# One sum-of-squares proof for a whole range of a parameter: one O–H σ bond of hypofluorous acid

Hypofluorous acid (FHO, SMILES OF). Bond lengths in Å: O–H 0.97. We keep 2 electrons in 2 localized RHF/6-31G* orbitals, and freeze the other 16. Filled in the mean field: 1 = σ(O–H). Empty: 2 = σ*(O–H).

H = Σ h_pq E_pq + ½ Σ (pq|rs) (E_pq E_rs − δ_qr E_ps), where E_pq = a†_p↑ a_q↑ + a†_p↓ a_q↓. It is defined by these rounded integrals, in units of 10 millihartree, with h_pq = h_qp and (pq|rs) = (qp|rs) = (rs|pq). Any others are zero.
h11 = −193, h22 = −76, h12 = −10
(11|11) = 87, (11|22) = 71, (22|22) = 66
(12|12) = 18
(11|12) = 10, (22|12) = 1

Bounds in tables are rounded outwards, and gaps and percentages come from the printed numbers. Means, estimates and other approximate numbers below are rounded one at a time, so a list of them can miss its exact total in the last digit, and one that shows as zero may just be small.

Write E12 for E_pq with p = 1 and q = 2, n1 = E11, T12 = E12 + E21 and d1 = n1 (n1 − 1)/2. Consider H + λW for 0 ≤ λ ≤ 1, with
W = −20 T12
At λ = 1 this mixes orbitals 1 and 2, as an electric field would. Let E(λ) be the lowest energy of 2 electrons in a singlet. Bounds on a grid of values give only the chords between them. The aim is a curved lower bound for every λ at once, by interpolating between sums of squares for the two ends.

## The matrices

Use these orthogonal configurations, where |20⟩ means a†_1↑ a†_1↓ acting on the vacuum, and so on:
φ1 = |20⟩
φ2 = |↑↓⟩ − |↓↑⟩
φ3 = |02⟩
Their squared norms form the diagonal matrix G = (1, 2, 1). Measure all energies from −299. The lower triangle of ⟨φi|H + 299|φj⟩, which we now call H, is
φ1: 0
φ2: 0, 238
φ3: 18, −18, 213
The nonzero elements of ⟨φi|W|φj⟩, with i ≥ j, are
W21 = −40, W32 = −40

## Upper bounds

Any fixed vector x of coefficients has an energy that is linear in λ, and so gives an upper bound for every λ. Diagonalize numerically at the start, the middle and the end, and scale and round each ground state:
x = (25, 0, −2) gives E(λ) ≤ (−948)/629 ≈ −1.51
x = (100, 7, −7) gives E(λ) ≤ (−1337 − 52080 λ)/10147 ≈ −0.13 − 5.13 λ
x = (20, 3, −1) gives E(λ) ≤ (1743 − 4560 λ)/419 ≈ 4.16 − 10.88 λ

## The two ends, and the chord

A symmetric matrix is a sum of squares if Gaussian elimination meets only positive pivots, since each step completes one square. Take energies just under the computed ones at the ends, and lower them by small margins that are chosen later:
M = H + 1.54 G has pivots of about 1.5, 241 and 2.8.
N = H + W + 6.76 G has pivots of about 6.8, 15 and 13.
So (1 − λ) M + λ N is a sum of squares too, and E(λ) ≥ −1.54 − 5.22 λ. This says that E is concave. At λ = ½ the chord is about 1.46 below the upper bound, with both rounded outwards as in the table at the end, so there may be room to add κ λ(1 − λ), with κ up to about 5.84.

## Adding a curvature

Multiplying the linear terms by (1 − λ) + λ = 1 gives
(1 − λ) M + λ N − κ λ(1 − λ) G = (1 − λ)² M + λ² N + λ(1 − λ)(M + N − κG).
So it is enough that M + N − κG be positive. But M + N is twice the matrix at λ = ½, measured from the chord, so this allows only about half the room. Here and below, we find the largest κ that works by diagonalizing numerically, and round it down. With κ = 2.9 its pivots are about 5.4, 191 and 0.57.

## Interpolating inside the squares

The other half is lost because (1 − λ)² M + λ² N doesn't vanish on the ground state at λ. Let A and B be the square roots (G^(−½) M G^(−½))^½ G^½ and (G^(−½) N G^(−½))^½ G^½, so that AᵀA = M and BᵀB = N. A nearly annihilates the first ground state and B the last, so if those states are similar, A and B map a state in between to nearly opposite vectors, and C = (1 − λ) A + λ B nearly annihilates it. For any A and B, the matrix above equals
CᵀC + (1 − λ)² (M − AᵀA) + λ² (N − BᵀB) + λ(1 − λ)(M + N − AᵀB − BᵀA − κG).
To leave room for rounding them to one decimal, use M − 0.02 G and N − 0.02 G under the square roots, and multiply A by 0.9 and B by 0.94. Those multiples of G are the margins. To find them and the two factors, we back off in small steps until M − AᵀA and N − BᵀB are positive. We keep the first choice that works, which need not give the best bound. The rows of A are then
(0.1, 0.1, 1.1)
(0, 14, −0.5)
(1.1, −0.6, 13.1)
and those of B are
(0.6, −3.1, 0.9)
(−2.2, 14.4, −1.4)
(0.9, −2, 13.8)

M − AᵀA has pivots of about 0.32, 43 and 1.2, and N − BᵀB of about 0.75, 1.6 and 7.4. The lower triangle of M + N − AᵀB − BᵀA is
φ1: 6.2
φ2: −6.21, 87.62
φ3: 7.18, −11.4, 69.36
Subtracting κG with κ = 5.07 leaves pivots of about 1.1, 43 and 0.51. That is 87% of the room.

## Result

All the pivots' signs were checked in exact arithmetic, so for every λ from 0 to 1 it is proved that, measured from −299,
E(λ) ≥ −1.54 − 5.22 λ + 5.07 λ(1 − λ).
The table compares this with the best of the three upper bounds, and with diagonalizing in floating point, which isn't part of the proof.

| λ | chord | lower bound | upper bound | computed E |
| --- | --- | --- | --- | --- |
| 0 | −1.54 | −1.54 | −1.50 | −1.52 |
| 0.25 | −2.85 | −1.90 | −1.50 | −1.75 |
| 0.5 | −4.15 | −2.89 | −2.69 | −2.70 |
| 0.75 | −5.46 | −4.51 | −4.00 | −4.36 |
| 1 | −6.76 | −6.76 | −6.72 | −6.74 |

# The same method for one O–H σ bond and one lone pair of carbamic acid with its C–O4–H7 angle at 125°

Carbamic acid (CH₃NO₂, SMILES NC(=O)O, with its heavy atoms numbered from the left), with its C–O4–H7 angle set to 125°. Bond lengths in Å: O4–H7 0.97. We keep 4 electrons in 3 localized RHF/cc-pVDZ orbitals, and freeze the other 28. Filled in the mean field: 1 = σ(O4–H7), 2 = sp(O4). Empty: 3 = σ*(O4–H7). Only the repulsion integrals that round to at least 20 millihartree in size are kept, and the mean field of the others is included in h.

H = Σ h_pq E_pq + ½ Σ (pq|rs) (E_pq E_rs − δ_qr E_ps), where E_pq = a†_p↑ a_q↑ + a†_p↓ a_q↓. It is defined by these rounded integrals, in units of 10 millihartree, with h_pq = h_qp and (pq|rs) = (qp|rs) = (rs|pq). Any others are zero.
h11 = −307, h22 = −277, h33 = −174, h12 = −28, h13 = −41, h23 = −6
(11|11) = 87, (11|22) = 60, (11|33) = 71, (22|22) = 87, (22|33) = 52, (33|33) = 67
(12|12) = 4, (13|13) = 17, (23|23) = 3
(11|12) = 2, (11|13) = 11, (11|23) = 4, (22|12) = 5, (22|13) = 16, (33|13) = 2, (33|23) = 4
(12|13) = 2, (12|23) = 2

Consider H + λW for 0 ≤ λ ≤ 1, with
W = 20 T13
At λ = 1 this mixes orbitals 1 and 3, as an electric field would. Let E(λ) be the lowest energy of 4 electrons in a singlet.

## The matrices

Use these orthogonal configurations, where |2↑↓⟩ means a†_1↑ a†_1↓ a†_2↑ a†_3↓ acting on the vacuum, and so on:
φ1 = |220⟩
φ2 = |2↑↓⟩ − |2↓↑⟩
φ3 = |202⟩
φ4 = |↑2↓⟩ − |↓2↑⟩
φ5 = |↑↓2⟩ − |↓↑2⟩
φ6 = |022⟩
Their squared norms form the diagonal matrix G = (1, 2, 1, 2, 2, 1). Measure all energies from −762. The lower triangle of ⟨φi|H + 762|φj⟩, which we now call H, is
φ1: 0
φ2: 0, 160
φ3: 3, 8, 204
φ4: 0, 42, −4, 238
φ5: 0, 32, −52, 4, 374
φ6: 17, −4, 4, −18, −46, 216
The nonzero elements of ⟨φi|W|φj⟩, with i ≥ j, are
W41 = 40, W52 = −40, W64 = 40

## Upper bounds

Diagonalize numerically at the start, the middle and the end, and scale and round each ground state:
x = (100, 0, −2, −1, −1, −8) gives E(λ) ≤ (−14260 − 7360 λ)/10072 ≈ −1.42 − 0.73 λ
x = (100, 2, −2, −9, −1, −8) gives E(λ) ≤ (1476 − 66080 λ)/10240 ≈ 0.14 − 6.45 λ
x = (100, 4, −2, −16, −1, −6) gives E(λ) ≤ (41038 − 120000 λ)/10586 ≈ 3.88 − 11.34 λ

## The two ends, and the chord

Take energies just under the computed ones at the ends, and lower them by small margins that are chosen later:
M = H + 1.46 G has pivots of about 1.5, 163, 199, 230, 356 and 5.1.
N = H + W + 7.49 G has pivots of about 7.5, 175, 210, 27, 376 and 7.4.
So (1 − λ) M + λ N is a sum of squares too, and E(λ) ≥ −1.46 − 6.03 λ. At λ = ½ the chord is about 1.40 below the upper bound, with both rounded outwards as in the table at the end, so there may be room to add κ λ(1 − λ), with κ up to about 5.60.

## Adding a curvature

Multiplying the linear terms by (1 − λ) + λ = 1 gives
(1 − λ) M + λ N − κ λ(1 − λ) G = (1 − λ)² M + λ² N + λ(1 − λ)(M + N − κG).
So it is enough that M + N − κG be positive. With κ = 2.76 its pivots are about 6.2, 332, 408, 202, 731 and 1.1.

## Interpolating inside the squares

Let A and B be the square roots (G^(−½) M G^(−½))^½ G^½ and (G^(−½) N G^(−½))^½ G^½, so that AᵀA = M and BᵀB = N.
To leave room for rounding them to one decimal, use M − 0.03 G and N − 0.02 G under the square roots, and multiply A by 0.9 and B by 0.9. The rows of A are then
(0.1, 0, 0.2, 0.1, 0.2, 1)
(0, 11.4, 0.3, 1.3, 0.9, −0.1)
(0.2, 0.4, 12.8, −0.2, −1.7, 0.1)
(0, 1.3, −0.1, 13.9, 0, −0.4)
(0.1, 0.9, −1.2, 0, 17.3, −1)
(1, −0.1, 0.1, −0.6, −1.5, 13.2)
and those of B are
(0.6, −0.3, 0.2, 3.1, 0.1, 0.9)
(−0.2, 11.8, 0.2, 1.4, −0.2, −0.1)
(0.2, 0.3, 13, −0.2, −1.6, 0.1)
(2.2, 1.4, −0.1, 13.9, 0.1, 0.5)
(0.1, −0.2, −1.2, 0.1, 17.6, −1)
(0.9, −0.2, 0.1, 0.7, −1.4, 13.4)

M − AᵀA has pivots of about 0.40, 30, 40, 42, 68 and 0.30, and N − BᵀB of about 1.4, 33, 41, 6.9, 70 and 3.1. The lower triangle of M + N − AᵀB − BᵀA is
φ1: 6.93
φ2: −0.47, 65.3
φ3: 1.03, 2.34, 81.03
φ4: 9.22, 15.2, −1.27, 103.98
φ5: −0.03, 3.92, −19.42, 2.8, 147.62
φ6: 9.05, −0.86, 0.04, −1.37, −18.36, 83.75
Subtracting κG with κ = 4.83 leaves pivots of about 2.1, 56, 76, 48, 133 and 0.20. That is 86% of the room.

## Result

All the pivots' signs were checked in exact arithmetic, so for every λ from 0 to 1 it is proved that, measured from −762,
E(λ) ≥ −1.46 − 6.03 λ + 4.83 λ(1 − λ).
The table compares this with the best of the three upper bounds, and with diagonalizing in floating point, which isn't part of the proof.

| λ | chord | lower bound | upper bound | computed E |
| --- | --- | --- | --- | --- |
| 0 | −1.46 | −1.46 | −1.41 | −1.43 |
| 0.25 | −2.97 | −2.07 | −1.59 | −1.91 |
| 0.5 | −4.48 | −3.27 | −3.08 | −3.09 |
| 0.75 | −5.99 | −5.08 | −4.69 | −4.95 |
| 1 | −7.49 | −7.49 | −7.45 | −7.46 |

# The same method for one O–H σ bond and one lone pair of carbamic acid with its C–O4–H7 angle at 165°

Carbamic acid (CH₃NO₂, SMILES NC(=O)O, with its heavy atoms numbered from the left), with its C–O4–H7 angle set to 165°. Bond lengths in Å: O4–H7 0.97. We keep 4 electrons in 3 localized RHF/cc-pVDZ orbitals, and freeze the other 28. Filled in the mean field: 1 = σ(O4–H7), 2 = p(O4). Empty: 3 = σ*(O4–H7). Only the repulsion integrals that round to at least 20 millihartree in size are kept, and the mean field of the others is included in h.

H = Σ h_pq E_pq + ½ Σ (pq|rs) (E_pq E_rs − δ_qr E_ps), where E_pq = a†_p↑ a_q↑ + a†_p↓ a_q↓. It is defined by these rounded integrals, in units of 10 millihartree, with h_pq = h_qp and (pq|rs) = (qp|rs) = (rs|pq). Any others are zero.
h11 = −327, h22 = −259, h33 = −175, h12 = −16, h13 = −41
(11|11) = 85, (11|22) = 67, (11|33) = 69, (22|22) = 78, (22|33) = 53, (33|33) = 69
(12|12) = 9, (13|13) = 15, (23|23) = 2
(11|13) = 14, (22|12) = 5, (22|13) = 15, (33|13) = 2
(12|23) = 3

Consider H + λW for 0 ≤ λ ≤ 1, with
W = 20 T13
At λ = 1 this mixes orbitals 1 and 3, as an electric field would. Let E(λ) be the lowest energy of 4 electrons in a singlet.

## The matrices

Use these orthogonal configurations, where |2↑↓⟩ means a†_1↑ a†_1↓ a†_2↑ a†_3↓ acting on the vacuum, and so on:
φ1 = |220⟩
φ2 = |2↑↓⟩ − |2↓↑⟩
φ3 = |202⟩
φ4 = |↑2↓⟩ − |↓2↑⟩
φ5 = |↑↓2⟩ − |↓↑2⟩
φ6 = |022⟩
Their squared norms form the diagonal matrix G = (1, 2, 1, 2, 2, 1). Measure all energies from −759. The lower triangle of ⟨φi|H + 759|φj⟩, which we now call H, is
φ1: 0
φ2: 0, 118
φ3: 2, 0, 155
φ4: 0, 22, −6, 260
φ5: 0, 32, −32, 0, 390
φ6: 15, 0, 9, −24, −22, 246
The nonzero elements of ⟨φi|W|φj⟩, with i ≥ j, are
W41 = 40, W52 = −40, W64 = 40

## Upper bounds

Diagonalize numerically at the start, the middle and the end, and scale and round each ground state:
x = (100, 0, −1, −1, 0, −6) gives E(λ) ≤ (−9321 − 7520 λ)/10039 ≈ −0.93 − 0.75 λ
x = (100, 1, −1, −8, 0, −6) gives E(λ) ≤ (4725 − 60160 λ)/10167 ≈ 0.46 − 5.92 λ
x = (100, 2, −2, −15, 0, −5) gives E(λ) ≤ (44842 − 114000 λ)/10487 ≈ 4.28 − 10.87 λ

## The two ends, and the chord

Take energies just under the computed ones at the ends, and lower them by small margins that are chosen later:
M = H + 0.98 G has pivots of about 0.98, 120, 152, 258, 376 and 9.9.
N = H + W + 6.67 G has pivots of about 6.7, 131, 161, 28, 396 and 23.
So (1 − λ) M + λ N is a sum of squares too, and E(λ) ≥ −0.98 − 5.69 λ. At λ = ½ the chord is about 1.34 below the upper bound, with both rounded outwards as in the table at the end, so there may be room to add κ λ(1 − λ), with κ up to about 5.36.

## Adding a curvature

Multiplying the linear terms by (1 − λ) + λ = 1 gives
(1 − λ) M + λ N − κ λ(1 − λ) G = (1 − λ)² M + λ² N + λ(1 − λ)(M + N − κG).
So it is enough that M + N − κG be positive. With κ = 2.63 its pivots are about 5.0, 246, 312, 197, 774 and 1.2.

## Interpolating inside the squares

Let A and B be the square roots (G^(−½) M G^(−½))^½ G^½ and (G^(−½) N G^(−½))^½ G^½, so that AᵀA = M and BᵀB = N.
To leave room for rounding them to one decimal, use M − 0.03 G and N − 0.05 G under the square roots, and multiply A by 0.9 and B by 0.94. The rows of A are then
(0.1, 0, 0.1, 0.1, 0.1, 0.9)
(0, 9.8, 0, 0.7, 0.9, 0)
(0.1, 0, 11.2, −0.2, −1.1, 0.3)
(0, 0.7, −0.2, 14.5, 0, −0.6)
(0, 0.9, −0.8, 0, 17.7, −0.5)
(0.9, 0, 0.3, −0.8, −0.7, 14.1)
and those of B are
(0.6, −0.2, 0.2, 3.1, 0, 0.8)
(−0.1, 10.7, 0, 0.8, −0.2, 0)
(0.2, 0, 11.9, −0.3, −1.1, 0.3)
(2.2, 0.8, −0.2, 15.2, 0, 0.3)
(0, −0.2, −0.8, 0, 18.8, −0.5)
(0.8, 0, 0.3, 0.5, −0.7, 14.9)

M − AᵀA has pivots of about 0.15, 23, 27, 45, 66 and 1.1, and N − BᵀB of about 0.78, 16, 19, 4.6, 44 and 2.6. The lower triangle of M + N − AᵀB − BᵀA is
φ1: 6.05
φ2: −0.54, 40.82
φ3: 0.42, 0.88, 49.51
φ4: 8.06, 6.45, −0.56, 93.44
φ5: 1.55, 2.97, −8.99, −1.65, 126.74
φ6: 5.92, 0.8, 1.25, −1.08, −4.87, 77.71
Subtracting κG with κ = 4.68 leaves pivots of about 1.4, 31, 45, 33, 108 and 0.14. That is 87% of the room.

## Result

All the pivots' signs were checked in exact arithmetic, so for every λ from 0 to 1 it is proved that, measured from −759,
E(λ) ≥ −0.98 − 5.69 λ + 4.68 λ(1 − λ).
The table compares this with the best of the three upper bounds, and with diagonalizing in floating point, which isn't part of the proof.

| λ | chord | lower bound | upper bound | computed E |
| --- | --- | --- | --- | --- |
| 0 | −0.98 | −0.98 | −0.92 | −0.94 |
| 0.25 | −2.41 | −1.53 | −1.11 | −1.39 |
| 0.5 | −3.83 | −2.66 | −2.49 | −2.51 |
| 0.75 | −5.25 | −4.37 | −3.97 | −4.26 |
| 1 | −6.67 | −6.67 | −6.59 | −6.61 |

# The same method for one O–H σ bond and one lone pair of carbamic acid with its C–O4–H7 angle at 180°

Carbamic acid (CH₃NO₂, SMILES NC(=O)O, with its heavy atoms numbered from the left), with its C–O4–H7 angle set to 180°. Bond lengths in Å: O4–H7 0.97. We keep 4 electrons in 3 localized RHF/cc-pVDZ orbitals, and freeze the other 28. Filled in the mean field: 1 = σ(O4–H7), 2 = p(O4). Empty: 3 = σ*(O4–H7).

H = Σ h_pq E_pq + ½ Σ (pq|rs) (E_pq E_rs − δ_qr E_ps), where E_pq = a†_p↑ a_q↑ + a†_p↓ a_q↓. It is defined by these rounded integrals, in units of 10 millihartree, with h_pq = h_qp and (pq|rs) = (qp|rs) = (rs|pq). Any others are zero.
h11 = −331, h22 = −255, h33 = −175, h13 = −40
(11|11) = 83, (11|22) = 69, (11|33) = 68, (22|22) = 75, (22|33) = 53, (33|33) = 69
(12|12) = 11, (13|13) = 14, (23|23) = 2
(11|13) = 14, (22|13) = 15, (33|13) = 3
(12|23) = 4

Consider H + λW for 0 ≤ λ ≤ 1, with
W = 20 T13
At λ = 1 this mixes orbitals 1 and 3, as an electric field would. Let E(λ) be the lowest energy of 4 electrons in a singlet with the symmetry of the configurations below, which H and W don't connect to any others.

## The matrices

Use these orthogonal configurations, where |↑2↓⟩ means a†_1↑ a†_2↑ a†_2↓ a†_3↓ acting on the vacuum, and so on:
φ1 = |220⟩
φ2 = |202⟩
φ3 = |↑2↓⟩ − |↓2↑⟩
φ4 = |022⟩
Their squared norms form the diagonal matrix G = (1, 1, 2, 1). Measure all energies from −760. The lower triangle of ⟨φi|H + 760|φj⟩, which we now call H, is
φ1: 0
φ2: 2, 144
φ3: 0, −8, 264
φ4: 14, 11, −22, 252
The nonzero elements of ⟨φi|W|φj⟩, with i ≥ j, are
W31 = 40, W43 = 40

## Upper bounds

Diagonalize numerically at the start, the middle and the end, and scale and round each ground state:
x = (100, −1, 0, −6) gives E(λ) ≤ (−7852)/10037 ≈ −0.78
x = (100, −1, −8, −6) gives E(λ) ≤ (6804 − 60160 λ)/10165 ≈ 0.67 − 5.92 λ
x = (50, −1, −7, −2) gives E(λ) ≤ (10404 − 26880 λ)/2603 ≈ 4.00 − 10.33 λ

## The two ends, and the chord

Take energies just under the computed ones at the ends, and lower them by small margins that are chosen later:
M = H + 0.82 G has pivots of about 0.82, 140, 265 and 7.9.
N = H + W + 6.36 G has pivots of about 6.4, 150, 22 and 13.
So (1 − λ) M + λ N is a sum of squares too, and E(λ) ≥ −0.82 − 5.54 λ. At λ = ½ the chord is about 1.31 below the upper bound, with both rounded outwards as in the table at the end, so there may be room to add κ λ(1 − λ), with κ up to about 5.24.

## Adding a curvature

Multiplying the linear terms by (1 − λ) + λ = 1 gives
(1 − λ) M + λ N − κ λ(1 − λ) G = (1 − λ)² M + λ² N + λ(1 − λ)(M + N − κG).
So it is enough that M + N − κG be positive. With κ = 2.57 its pivots are about 4.6, 289, 181 and 0.97.

## Interpolating inside the squares

Let A and B be the square roots (G^(−½) M G^(−½))^½ G^½ and (G^(−½) N G^(−½))^½ G^½, so that AᵀA = M and BᵀB = N.
To leave room for rounding them to one decimal, use M − 0.02 G and N − 0.02 G under the square roots, and multiply A by 0.9 and B by 0.94. The rows of A are then
(0.1, 0.1, 0.1, 0.8)
(0.1, 10.8, −0.3, 0.3)
(0, −0.2, 14.6, −0.5)
(0.8, 0.3, −0.7, 14.3)
and those of B are
(0.5, 0.2, 3.1, 0.7)
(0.2, 11.5, −0.3, 0.4)
(2.2, −0.2, 15.3, 0.4)
(0.7, 0.4, 0.5, 15.1)

M − AᵀA has pivots of about 0.16, 25, 49 and 3.5, and N − BᵀB of about 0.74, 18, 5.3 and 2.3. The lower triangle of M + N − AᵀB − BᵀA is
φ1: 5.92
φ2: 0.53, 46.42
φ3: 7.7, −3.53, 95.5
φ4: 6.44, 3.73, −1.11, 78.36
Subtracting κG with κ = 4.64 leaves pivots of about 1.3, 42, 39 and 0.73. That is 89% of the room.

## Result

All the pivots' signs were checked in exact arithmetic, so for every λ from 0 to 1 it is proved that, measured from −760,
E(λ) ≥ −0.82 − 5.54 λ + 4.64 λ(1 − λ).
The table compares this with the best of the three upper bounds, and with diagonalizing in floating point, which isn't part of the proof.

| λ | chord | lower bound | upper bound | computed E |
| --- | --- | --- | --- | --- |
| 0 | −0.82 | −0.82 | −0.78 | −0.80 |
| 0.25 | −2.21 | −1.34 | −0.81 | −1.22 |
| 0.5 | −3.59 | −2.43 | −2.28 | −2.30 |
| 0.75 | −4.98 | −4.11 | −3.76 | −4.02 |
| 1 | −6.36 | −6.36 | −6.32 | −6.34 |

# The same method for one C–O σ bond and two lone pairs of the molecule O=NCO with its C–O4 bond stretched to 2.35 Å

The molecule CH₃NO₂ (SMILES O=NCO, with its heavy atoms numbered from the left), with its C–O4 bond stretched from 1.38 to 2.35 Å. We keep 6 electrons in 4 localized RHF/6-31G orbitals, and freeze the other 26. Filled in the mean field: 1 = sp(N), 2 = p(O4), 3 = σ(C–O4). Empty: 4 = σ*(C–O4). Only the repulsion integrals that round to at least 30 millihartree in size are kept, and the mean field of the others is included in h.

H = Σ h_pq E_pq + ½ Σ (pq|rs) (E_pq E_rs − δ_qr E_ps), where E_pq = a†_p↑ a_q↑ + a†_p↓ a_q↓. It is defined by these rounded integrals, in units of 10 millihartree, with h_pq = h_qp and (pq|rs) = (qp|rs) = (rs|pq). Any others are zero.
h11 = −221, h22 = −258, h33 = −238, h44 = −205, h14 = 4, h34 = 37
(11|11) = 79, (11|22) = 15, (11|33) = 21, (11|44) = 27, (22|22) = 77, (22|33) = 51, (22|44) = 42, (33|33) = 51, (33|44) = 47, (44|44) = 51
(34|34) = 18
(11|14) = 10, (11|34) = 6, (22|13) = 3, (22|14) = −4, (22|34) = −21, (33|14) = −4, (33|34) = −8, (44|14) = −4
(13|34) = −3

Consider H + λW for 0 ≤ λ ≤ 1, with
W = −555 − 70 n1 − 49 n2 − 43 n3 + 9 n4 + 6 T13 + T14 − T34 − H
At λ = 1 this replaces H by its spin-averaged Fock operator, with a constant that keeps the mean-field energy fixed. Perturbation theory follows this path backwards, starting at λ = 1 and switching the correlation on. Let E(λ) be the lowest energy of 6 electrons in a singlet with the symmetry of the configurations below, which H and W don't connect to any others.

## The matrices

Use these orthogonal configurations, where |22↑↓⟩ means a†_1↑ a†_1↓ a†_2↑ a†_2↓ a†_3↑ a†_4↓ acting on the vacuum, and so on:
φ1 = |2220⟩
φ2 = |22↑↓⟩ − |22↓↑⟩
φ3 = |2202⟩
φ4 = |↑22↓⟩ − |↓22↑⟩
φ5 = |↑2↓2⟩ − |↓2↑2⟩
φ6 = |0222⟩
Their squared norms form the diagonal matrix G = (1, 2, 1, 2, 2, 1). Measure all energies from −879. The lower triangle of ⟨φi|H + 879|φj⟩, which we now call H, is
φ1: 0
φ2: −2, 82
φ3: 18, 14, 54
φ4: 2, −12, 6, 104
φ5: 0, −8, 12, 14, 146
φ6: 0, 0, 0, −26, 12, 180
and that of ⟨φi|W|φj⟩ is
φ1: 0
φ2: 0, 22
φ3: −18, −16, 50
φ4: 0, 0, −6, 54
φ5: 0, 6, 0, −12, 116
φ6: 0, 0, 0, 28, 0, −22

## Upper bounds

Diagonalize numerically at the start, the middle and the end, and scale and round each ground state:
x = (50, 4, −16, 0, 1, 0) gives E(λ) ≤ (−16558 + 44164 λ)/2790 ≈ −5.93 + 15.83 λ
x = (100, 3, −12, −1, 1, 0) gives E(λ) ≤ (−37192 + 51836 λ)/10166 ≈ −3.66 + 5.10 λ
x = (50, 1, 0, −1, 0, 0) gives E(λ) ≤ (−190 + 76 λ)/2504 ≈ −0.08 + 0.03 λ

## The two ends, and the chord

Take energies just under the computed ones at the ends, and lower them by small margins that are chosen later:
M = H + 5.98 G has pivots of about 6.0, 93, 1.5, 110, 31 and 177.
N = H + W + 0.08 G has pivots of about 0.080, 54, 104, 81, 261 and 157.
So (1 − λ) M + λ N is a sum of squares too, and E(λ) ≥ −5.98 + 5.9 λ. At λ = ½ the chord is about 1.93 below the upper bound, with both rounded outwards as in the table at the end, so there may be room to add κ λ(1 − λ), with κ up to about 7.72.

## Adding a curvature

Multiplying the linear terms by (1 − λ) + λ = 1 gives
(1 − λ) M + λ N − κ λ(1 − λ) G = (1 − λ)² M + λ² N + λ(1 − λ)(M + N − κG).
So it is enough that M + N − κG be positive. With κ = 3.83 its pivots are about 2.2, 183, 4.2, 141, 80 and 305.

## Interpolating inside the squares

Let A and B be the square roots (G^(−½) M G^(−½))^½ G^½ and (G^(−½) N G^(−½))^½ G^½, so that AᵀA = M and BᵀB = N.
To leave room for rounding them to one decimal, use M − 0.02 G and N − 0.02 G under the square roots, and multiply A by 0.94 and B by 0.94. The rows of A are then
(0.8, −0.6, 2.1, 0.1, −0.2, 0)
(−0.4, 9, 0.7, −0.6, −0.4, 0)
(2.1, 1, 6.9, 0.4, 0.7, 0)
(0.1, −0.6, 0.3, 10, 0.6, −0.8)
(−0.1, −0.4, 0.5, 0.6, 11.8, 0.4)
(0, 0, 0, −1.2, 0.5, 12.8)
and those of B are
(0, −0.2, 0, 0.2, 0, 0)
(−0.2, 9.6, −0.1, −0.5, −0.1, 0)
(0, −0.1, 9.6, 0, 0.5, 0)
(0.1, −0.5, 0, 11.8, 0.1, 0.1)
(0, −0.1, 0.4, 0.1, 15.2, 0.3)
(0, 0, 0, 0.1, 0.5, 11.8)

M − AᵀA has pivots of about 0.75, 11, 0.54, 13, 2.3 and 19, and N − BᵀB of about 0.030, 12, 12, 1.3, 30 and 19. The lower triangle of M + N − AᵀB − BᵀA is
φ1: 5.88
φ2: 2.11, 24.6
φ3: −2.05, −1.95, 31.32
φ4: 1.35, −1.38, −1.8, 37.6
φ5: 0.28, 1.89, 1.51, −2.25, 60
φ6: 0.1, −0.18, −0.34, −2.9, 2.1, 41.9
Subtracting κG with κ = 5.36 leaves pivots of about 0.52, 5.3, 10, 1.1, 34 and 9.0. That is 69% of the room.

## Result

All the pivots' signs were checked in exact arithmetic, so for every λ from 0 to 1 it is proved that, measured from −879,
E(λ) ≥ −5.98 + 5.9 λ + 5.36 λ(1 − λ).
The table compares this with the best of the three upper bounds, and with diagonalizing in floating point, which isn't part of the proof.

| λ | chord | lower bound | upper bound | computed E |
| --- | --- | --- | --- | --- |
| 0 | −5.98 | −5.98 | −5.93 | −5.95 |
| 0.25 | −4.51 | −3.50 | −2.38 | −2.84 |
| 0.5 | −3.03 | −1.69 | −1.10 | −1.11 |
| 0.75 | −1.56 | −0.55 | −0.05 | −0.29 |
| 1 | −0.08 | −0.08 | −0.04 | −0.06 |